Young-diagram inequalities for an SU(3) strip with four sites, three hexagons and three octagons per cell

For each n ∈ ℤ, the sites aₙ, bₙ, cₙ and dₙ have three states (colours), P swaps two sites, and

H = Σₙ [P(aₙ, bₙ) + P(bₙ, cₙ) + P(bₙ, dₙ) + P(aₙ, aₙ₊₁) + P(cₙ, cₙ₊₁) + P(dₙ, dₙ₊₁)].

Bound the ground-state energy per cell, e, in exact rationals.

Bounds are rounded outwards (lower ones down, upper ones up), but values after ≈ are rounded to the nearest. The gap and percentages come from the printed bounds.

Averaged over n, let x = ⟨P(aₙ, bₙ) + P(bₙ, cₙ) + P(bₙ, dₙ)⟩/3 and y = ⟨P(aₙ, aₙ₊₁) + P(cₙ, cₙ₊₁) + P(dₙ, dₙ₊₁)⟩/3, so that e = 3x + 3y. A block here is two groups of sites, with one coupling inside each and one between them. The sum P(A) of all swaps in a group equals Σ(column − row) over the boxes of its Young diagram, which has at most three rows and is written by row lengths. The swaps across are P(A; B) = P(A ∪ B) − P(A) − P(B), and α⊗β → γ gives the diagrams of A, B and A ∪ B. A block's lowest level, averaged over its images under the lattice's symmetries, is a linear inequality on the means, and a linear program combines these.

Single bonds give x ≥ −1 and y ≥ −1, so e ≥ −3 − 3 = −6. Such blocks of three gain nothing in x and y alone.

Blocks of four sites:
- P(a₁, c₁, d₁; b₁) is least for [21]⊗[1] → [211], at −2 − 0 = −2, so x ≥ −2/3 (the last optimum had −1).
- P(a₁, b₂, a₃; a₂) is least for [21]⊗[1] → [211], at −2 − 0 = −2, so x + 2y ≥ −2 (was −3).
Then e = (3/2)x + (3/2)(x + 2y) ≥ −1 − 3 = −4. An optimal point is x = −2/3, y = −2/3. Such blocks of five or six gain nothing in x and y alone.

Bring in the uncoupled p = ⟨P(aₙ, cₙ) + P(aₙ, dₙ) + P(cₙ, dₙ)⟩/3, q = ⟨P(aₙ, cₙ₊₁) + P(aₙ, dₙ₊₁) + P(cₙ, aₙ₊₁) + P(cₙ, dₙ₊₁) + P(dₙ, aₙ₊₁) + P(dₙ, cₙ₊₁)⟩/6, r = ⟨P(aₙ, bₙ₊₁) + P(bₙ, aₙ₊₁) + P(bₙ, cₙ₊₁) + P(bₙ, dₙ₊₁) + P(cₙ, bₙ₊₁) + P(dₙ, bₙ₊₁)⟩/6 and t = ⟨P(aₙ, aₙ₊₂) + P(cₙ, cₙ₊₂) + P(dₙ, dₙ₊₂)⟩/3, which must cancel in the end:
- 4P(a₁, c₂, d₂, a₃; a₂, b₂) + P(a₁, c₂, d₂, a₃) + 7P(a₂, b₂) is least for [211]⊗[11] → [222], at 4(−3 + 2 + 1) + (−2) + 7×(−1) = −9, tied with [22]⊗[2] → [222], [31]⊗[11] → [321] and [4]⊗[11] → [411], so 15x + 8y + 9p + 4q + 8r + t ≥ −9.
- 3P(a₁, b₂, a₃; a₂) − P(a₁, b₂, a₃) is least for [21]⊗[1] → [211], at 3(−2 − 0) − 0 = −6, tied with [3]⊗[1] → [31], so 3x + 6y − 2r − t ≥ −6.
- P(b₁, a₂, a₃; a₁) is least for [21]⊗[1] → [211], at −2 − 0 = −2, so x + y + t ≥ −2.
- 3P(a₁, c₁, d₁; b₁) − P(a₁, c₁, d₁) is least for [21]⊗[1] → [211], at 3(−2 − 0) − 0 = −6, tied with [3]⊗[1] → [31], so 3x − p ≥ −2.
- −3P(b₂, c₂, d₂; a₁, a₃) + P(b₂, c₂, d₂) + 3P(a₁, a₃) is least for [111]⊗[11] → [221], at −3(−2 + 3 + 1) + (−3) + 3×(−1) = −12, tied with [21]⊗[11] → [32] and [3]⊗[2] → [5], so 2x + p − 12q − 6r + 3t ≥ −12.
Then e = (240/241)(x + 2y) + (9/241)(15x + 8y + 9p + 4q + 8r + t) + (27/241)(3x + 6y − 2r − t) + (9/241)(x + y + t) + (84/241)(3x − p) + (3/241)(2x + p − 12q − 6r + 3t) ≥ −480/241 − 81/241 − 162/241 − 18/241 − 168/241 − 36/241 = −945/241 ≈ −3.9212. An optimal point is x = −148/241, y = −167/241, p = 38/241, q = 136/241, r = 167/482, t = −167/241.

All two-group blocks of up to six among nine consecutive sites (ordered a₁, b₁, c₁, d₁, a₂, …), with 10 unknowns, give e ≥ −3.9009 from 9 inequalities, a separate certificate that is not printed. The uncoupled p, q, r and t were picked with hindsight, by trying subsets of the means in this program's certificate.

From above, take products of antisymmetrized blocks. A swap is −1 inside one, and between blocks its mean is the chance of equal colours. Periods of 1, 2 and 3 cells were searched.
- Single sites, repeated every two cells: give colour 1 to a₁, c₁, d₁, b₂ and colour 2 to b₁, a₂, c₂, d₂. Then x = 0 and y = 0, so e ≤ 0.
- Pairs, repeated every three cells: antisymmetrize b₁c₁ in colours {1, 2}, a₂a₃ in colours {1, 2}, b₂c₂ in colours {1, 3}, d₂d₃ in colours {1, 2} and b₃c₃ in colours {2, 3}; give colour 3 to a₁, d₁. Then x = (2×0 + 4×1/4 − 3×1)/9 = −2/9 and y = (4×0 − 2×1 + 3×1/4)/9 = −5/36, so e ≤ −13/12 ≈ −1.0833.
- Up to three sites, repeated every three cells: antisymmetrize a₁a₂a₃ in a singlet, b₁c₁d₁ in a singlet, b₂c₂d₂ in a singlet and b₃c₃d₃ in a singlet. Then x = (3×1/3 − 6×1)/9 = −5/9 and y = (−2×1 + 7×1/3)/9 = 1/27, so e ≤ −14/9 ≈ −1.5556.

Numerically, weighted clusters of 9 sites certify e ≥ −4.063 (0.4 s for the best cluster tried), and a matrix-product state of bond dimension 32 certifies e ≤ −2.686 (7 s). The gap between the rational bounds −3.9009 (from all two-group blocks) and −14/9 is 2.35, about 50% of the best upper bound's depth below the infinite-temperature energy of 2.

The matrix-product state has x = −0.539, y = −0.357, p = 0.209, q = 0.406, r = 0.271 and t = 0.336 (uncertified).

With coupling J on the y bonds, e = 3x + 3Jy. Leaving out the uncoupled pairs, the inequalities above give:

J | optimal x, y | e ≥
0 to 2 | −2/3, −2/3 | −2 − 2J
2 to 4 | 0, −1 | −3J